Relaxation of a shock in a biased exclusion process with up to 2 particles a site

A particle hops from a site with a to a neighbour with b at rate u(a)v(b) times 9/10 to the right and 1/10 to the left, where u(1…2) = 3, 2 and v(0…1) = 2, 3. Detailed balance makes minus the generator similar to a symmetric H = Σhᵢ on the infinite chain. Bound Δ, the infimum of its positive spectrum over finite changes to the empty chain, the full chain and the kink that is empty on the left and full on the right.

All bounds are rounded outwards (lower ones down, upper ones up). The percentage width comes from the printed bounds, as does the percentage after “at least”, which is rounded down.

By occupations, minus the generator has these nonzero blocks on one bond:
01 10 (and 1 more with this spectrum): [[3,−3], [−27,27]]/5, eigenvalues 0, 6
02 11 20: [[4,−4,0], [−81,90,−9], [0,−36,36]]/10, characteristic polynomial x(25x² − 325x + 774), eigenvalues 0, (65 − √1129)/10, (65 + √1129)/10
The largest eigenvalue of any block is at most 99/10. The slowest blocks on two bonds are
001 010 100 (and 1 more with this spectrum): [[3,−3,0], [−27,30,−3], [0,−27,27]]/5, eigenvalues 0, 21/5, 39/5
002 011 020 101 110 200 (and 1 more with this spectrum): [[4,−4,0,0,0,0], [−81,96,−9,−6,0,0], [0,−36,40,0,−4,0], [0,−54,0,60,−6,0], [0,0,−81,−54,144,−9], [0,0,0,0,−36,36]]/10, eigenvalues 0, 2.84, 3.54, 5.42, 10.8, …
012 021 102 111 120 201 210: [[12,−6,−6,0,0,0,0], [−54,58,0,−4,0,0,0], [−54,0,58,−4,0,0,0], [0,−81,−81,180,−9,−9,0], [0,0,0,−36,42,0,−6], [0,0,0,−36,0,42,−6], [0,0,0,0,−54,−54,108]]/10, eigenvalues 0, 2.92, 21/5, 29/5, 6.52, …

Upper bounds. A lone particle or hole has the band w(1 − (3/5)cos k), with w = 6, so Δ ≤ 12/5. A kink's sector has exactly one zero mode, so by min–max the second level of any truncation is at least Δ. The configurations …0022…, …001122…, …0010122…, …002022…, …0012122… give [[4,−4,0,0,0], [−81,102,−6,−9,−6], [0,−54,72,0,0], [0,−36,0,44,0], [0,−54,0,0,72]]/10, whose lowest level is about 0.0205 and whose second is at most 3.81. A droplet, a few particles in the empty chain or holes in the full one, has no zero mode, so its first level counts. It is taken up to translation, at k = 0. Keeping more and more configurations, and leaving out sectors that repeat a last bound:
sector of | configurations kept | Δ ≤ | seconds, including any abandoned larger truncations
…0022… | 5, 19, 147 | 3.81, 2.68, 2.354 | 0.7
…00122… | 6, 22, 164 | 4.61, 3.09, 2.59 | 0.7
…00200… | 3, 5, 9, 15, 31 | 2.80, 2.77, 2.77, 2.77, 2.77 | 0.04
…002100… | 8, 19, 53, 134, 526 | 3.37, 3.28, 3.28, 3.28, 3.28 | 1

Lower bounds. Let εₘ be the least nonzero level of m consecutive terms with open ends. Terms more than 1 apart commute, so their products are ≥ 0, and ‖h‖ ≤ 9.9. Squaring the block and adding its translates, as Knabe did, then gives Δ ≥ (mεₘ − 9.9)/(m − 1). Gosset and Mozgunov's weights j(m + 1 − j) on the terms give (28/27)(ε₆ − 297/280) at m = 6. More flexibly, a semidefinite program makes Σᵢⱼhᵢhⱼ/(m − |i − j|) − γΣhᵢ/m + Y⊗1 − 1⊗Y ≥ 0 on the block, where Y acts on the excited states of m − 1 terms, within each class of strings that they connect. Over all translates Y cancels and only distant products are missing, so H² ≥ γH and Δ ≥ γ.
m | largest matrix | εₘ ≥ | particles in it | Knabe | Gosset–Mozgunov | unknowns in Y | γ | seconds
2 | 7 | 2.843 | 2 | none | none | 5 | 2.12 | 0.03
3 | 19 | 2.636 | 4 | none | none | 57 | 2.292 | 0.05
4 | 51 | 2.549 | 4 | 0.0986 | 0.677 | 513 | 2.321 | 0.2
5 | 141 | 2.476 | 6 | 0.62 | 1.16 | 4355 | 2.325 | 19
6 | 393 | 2.439 | 6 | 0.9468 | 1.42 | – | not run | 0.5

What mattered at m = 4. Each version of that inequality is limited by a worst block state (uncertified), whose products at distance 0, 1, … add up to about the best γ, in units of its energy. With Y = 0 it has 11, 39, 39, 11% of its energy on successive terms (averaged over degenerate states), whereas Y forces equal shares.
version | % of its energy in the leading parts of h, by particles n on the bond | products by distance | γ
Y = 0 | n = 2: 62, n = 1: 19, n = 3: 19 | 4.673, −2.714, 0.019, 0.0004 | 1.97
no products beyond distance 1 | n = 2: 45.0, n = 1: 27.5, n = 3: 27.5 | 4.918, −2.620 | 2.298
full | n = 2: 42, n = 1: 29, n = 3: 29 | 4.977, −2.665, 0.009, 0.0001 | 2.321

So 2.325 ≤ Δ ≤ 2.354, a width of 1.2% of the upper bound. The sector of …0022… therefore has a level at least 1.9% below the lone particle's and hole's bands.